Stability against breakup of charges (+3, −2, −2, +2) of masses (10, 10, 10, 1) in a plane

Four point charges move in a continuous plane, with H = Σ pᵢ²/2mᵢ + Σᵢ<ⱼ qᵢqⱼ/rᵢⱼ and ħ = 1. Particles 1 to 4 have charges +3, −2, −2, +2 and masses 10, 10, 10, 1. E is the bottom of the spectrum, at zero total momentum, with identical particles symmetric in space. Labels such as 12 name groups of particles. Is there a bound state, and by how much?

All bounds are rounded outwards (lower ones down, upper ones up), with T and the required −V rounded up. Percentages come from the printed numbers and, except the first trial function's, are rounded down.

By the HVZ theorem the continuum starts at the lowest breakup into two fragments. A trial energy proves binding only against lower bounds on those. A fragment with no attraction counts as 0, and a pair with attraction −g/r and ν = 1/mᵢ + 1/mⱼ has −2g²/ν. Triples are bounded below by a verified local energy (Barta) or by their pairs. Upper bounds come from Gaussians or from their own breakups. Rounded outwards:
12, 13: g = 6, ν = 0.2, energy −360
24, 34: g = 4, ν = 1.1, energy [−29.10, −29.09]
123: [−491.86, −489.04], at least 35% below its pair 12
124, 134: [−360.56, −360.00], not shown to be below its pair 12
234: [−35.64, −35.35], at least 21% below its pair 24

The breakups, up to symmetry, are:
fragments | their charges | energy
123 + 4 | −1, +2 | [−491.86, −489.04]
12 + 34 | +1, 0 | [−389.10, −389.09]
124 + 3 | +3, −2 | [−360.56, −360.00]
234 + 1 | −2, +3 | [−35.64, −35.35]
14 + 23 | +5, −4 | 0
The lowest is 123 + 4. If the lowest breakup has oppositely charged fragments, their 1/r tail binds them. So it's enough to get below the breakups whose fragments aren't oppositely charged, which lie at or above −389.10 (12 + 34). The fragments 123 + 4 already do, so the system is bound whatever a trial function gives.

A first trial function is exp(−Σ aᵢⱼrᵢⱼ²), with a₁₂ = a₁₃ = 820, a₂₄ = a₃₄ = 2.9 and the rest zero. Its kinetic energy is Σaν ≈ (2 × 820 × 0.2 + 2 × 2.9 × 1.1) ≈ 334. Each ⟨1/r⟩ is √(2π/Ω), where Ω is the pair's resistance in a network of conductances aᵢⱼ: Ω₁₂ = Ω₁₃ = 0.001217, Ω₁₄ = 0.1730, Ω₂₃ = 0.002430, Ω₂₄ = Ω₃₄ = 0.1730. The potential energy is −12 × 71.85 + 6 × 6.027 + 4 × 50.85 − 8 × 6.027 ≈ −671. The total, about −337, is 31% short of −491.86.

Sums of such Gaussians, symmetrized and with every aᵢⱼ locally optimized as a random search adds terms, under a growing cap on their widths, give in ball arithmetic the upper bounds U. Margins are relative, and rounded down.
Gaussians | U | margin below −491.86 | below −489.04 (no proof) | seconds
1 | −401 | −18.5% | −18.1% | 0.03
3 | −480 | −2.42% | −1.85% | 0.1
8 | −493 | 0.231% | 0.809% | 0.4
20 | −496.56 | 0.955% | 1.53% | 1.5
60 | −497.41 | 1.12% | 1.71% | 3.0
200 | −497.48 | 1.14% | 1.72% | 9.5

U first passes −491.86 with eight Gaussians. The system is bound, by at least 5.62. A separate splitting of H into triples gives E ≥ −510.2, so the binding energy is at most 21.2.

In the last trial state (⟨1/r⟩ is rounded so as to raise the energy, and ⟨r⟩ is uncertified):
pairs | qᵢqⱼ | ⟨1/r⟩ | ⟨r⟩ | ⟨r⟩ of the pair alone
12, 13 | −6 | 98.024 | 0.0219 | 0.0167
14 | +6 | 7.8877 | 0.244 | –
23 | +4 | 49.901 | 0.0318 | –
24, 34 | −4 | 8.1997 | 0.244 | 0.138
Its potential energy is thus V ≤ −994.95, and its kinetic energy is found to be T ≤ 2331.6/m₁ + 1275.9/m₂ + 1275.9/m₃ + 9.1576/m₄. For other masses the same state, best dilated, gives E ≤ −V²/(4T). That proves binding if it's below each breakup whose fragments don't have opposite charges, since a 1/r tail binds any that do. For example:
change | T | E ≤ | those breakups ≥ | verdict
m₁ × 0.8 | 555.79 | −445.2 | −349.1 (12 + 34) | bound
m₁ × 1.25 | 450.87 | −548.8 | −429.1 (12 + 34) | bound
m₂ × 0.8 | 529.40 | −467.4 | −388.5 (13 + 24) | bound
m₂ × 1.25 | 471.98 | −524.3 | −429.1 (12 + 34) | bound
m₄ × 0.8 | 499.79 | −495.1 | −383.8 (12 + 34) | bound
m₄ × 1.25 | 495.67 | −499.2 | −395.6 (12 + 34) | bound
m₂ and m₃ × 0.8 | 561.30 | −440.9 | −348.5 (12 + 34) | bound
m₂ and m₃ × 1.25 | 446.47 | −554.3 | −429.7 (12 + 34) | bound
At the original masses it's enough that −V ≥ 989.35 > √(4 × 497.50 × 491.86). The repulsions add up to at most 247.0 and can only raise thresholds, so they could all be 2.2% stronger.